Γ₈⊗t₂ Jahn–Teller model: lowest level of a sector

An electronic quartet is coupled to three degenerate vibrations aᵢ through Hermitian 4×4 matrices with ΓᵢΓₖ + ΓₖΓᵢ = 2δᵢₖ. Their number of quanta, N = Σaᵢ†aᵢ, has no cut-off, and in units of one quantum
H = N + 1.5ΣᵢΓᵢ(aᵢ + aᵢ†).
Enclose the lowest energy E among the states that H connects to a state of two quanta that ΣΓᵢaᵢ annihilates.

Bounds, which may include a small safety margin, are rounded outwards (lower ones down, upper ones up). Gaps, misses and percentage errors come from the printed numbers.

With A = ΣΓᵢaᵢ, anticommutation gives AA† + A†A = 2N + 3. So repeated A† generates a chain from N = 2, along which A†A takes the values 0, 7, 2, 9, 4, …. In this chain d(n) = ⟨n|H|n⟩ and β(n) = ⟨n−1|H|n⟩², counting sites from 0.
d(2j) = 2j + 2, β(2j) = 2.25(2j).
d(2j+1) = 2j + 3, β(2j+1) = 2.25(2j+7).
Thus d = 2, 3, 4, 5, 6, 7, 8, 9, … and β = 0, 15.75, 4.5, 20.25, 9, 24.75, 13.5, 29.25, ….

For any weight q > 0, a link can lower the energy by at most qψ(n)² + (β/q)ψ(n−1)², by a completed square. So H ≥ diag R, with R(n) = d(n) − q(n) − β(n+1)/q(n+1) and q(0) = 0. The weights q(2j) = 2j and q(2j+1) = 0.5(2j+7) give
R(2j) = 2j + 2 − 2j − 4.5 = −2.5,
R(2j+1) = 2j + 3 − 0.5(2j+7) − 2.25 = j − 2.75.
So R = −2.5, −2.75, −2.5, −1.75, −2.5, … and E ≥ R(1) = −2.75.

Now keep sites 0 to 9 exact. For the tail, q(2j) = 0.9(2j) and q(2j+1) = 0.6(2j+7) give
R(2j) = 2j + 2 − 0.9(2j) − 3.75 = 0.2j − 1.75,
R(2j+1) = 2j + 3 − 0.6(2j+7) − 2.5 = 0.8j − 3.7.
Beyond site 9, R(n) ≥ R(10) = −0.75 ≥ x = −2.328, so there the pivots of H − x, eliminated inwards by p(n) = d(n) − x − β(n+1)/p(n+1), are at least q(n). From q(10) = 9, rounding down:
p(9): 13.328 − 22.5/9 → 10.828
p(8): 12.328 − 33.75/10.828 → 9.211
p(7): 11.328 − 18/9.211 → 9.373
p(6): 10.328 − 29.25/9.373 → 7.207
p(5): 9.328 − 13.5/7.207 → 7.454
p(4): 8.328 − 24.75/7.454 → 5.007
p(3): 7.328 − 9/5.007 → 5.53
p(2): 6.328 − 20.25/5.53 → 2.666
p(1): 5.328 − 4.5/2.666 → 3.64
p(0): 4.328 − 15.75/3.64 → 0.001
All are positive, so E ≥ −2.328. The state ψ = (46, −50, 40, −32, 19, −13, 7, −4, 2, −1) has Σψ² = 7840 and Σdψ² = 4232 + 7500 + 6400 + 5120 + 2166 + 1183 + 392 + 144 + 40 + 11 = 27188, and the links subtract 2(2300√15.75 + 2000√4.5 + 1280√20.25 + 608√9 + 247√24.75 + 91√13.5 + 28√29.25 + 8√18 + 2√33.75) ≥ 45429.2, so ⟨H⟩ ≤ (27188 − 45429.2)/7840 ≤ −2.326.

The coupling lowers the level by S = d(0) − E ≈ 4.33. Each row is a separate certificate, whose pivots keep more digits than the worked ones.
last site kept | lower (pivots) | upper (chain cut there) | gap/S | time
1 | −2.90 (tail) | −1.49 | 0.33 | 3 ms
3 | −2.45 | −2.15 | 0.069 | 3 ms
5 | −2.344 | −2.299 | 0.010 | 3 ms
8 | −2.3279 | −2.3266 | 3.0e-4 | 3 ms
11 | −2.3274798 | −2.3274717 | 1.9e-6 | 3 ms
14 | −2.327477855 | −2.327477811 | 1.0e-8 | 3 ms
(tail): set by the least R further out.

The bound −2.75 misses by 9.8% of S, of which 74% is ⟨R⟩ − R(1) and 26% the dropped squares. Uncertified, ⟨N⟩ ≈ 3.47.

Second-order perturbation theory about site 0 gives 2 − 15.75/1 ≈ −13.750, which is too low by 264% of S. Fourth order adds (15.75/1²)(15.75/1 − 4.5/2) ≈ 212.625, and the sum, 198.875, is too high by 4647% of S.

With the couplings scaled by λ, new round weights, and the miss and S taken from each row's upper bound:
λ | bound from the least R | E | its miss/S
0.25 | 1.250 | [1.353, 1.354] | 16%
0.5 | 0.125 | [0.274, 0.275] | 8.7%
1.5 | −7.00 | [−5.60, −5.59] | 19%
2 | −11.25 | [−9.74, −9.73] | 13%
3 | −23.55 | [−21.14, −21.13] | 10%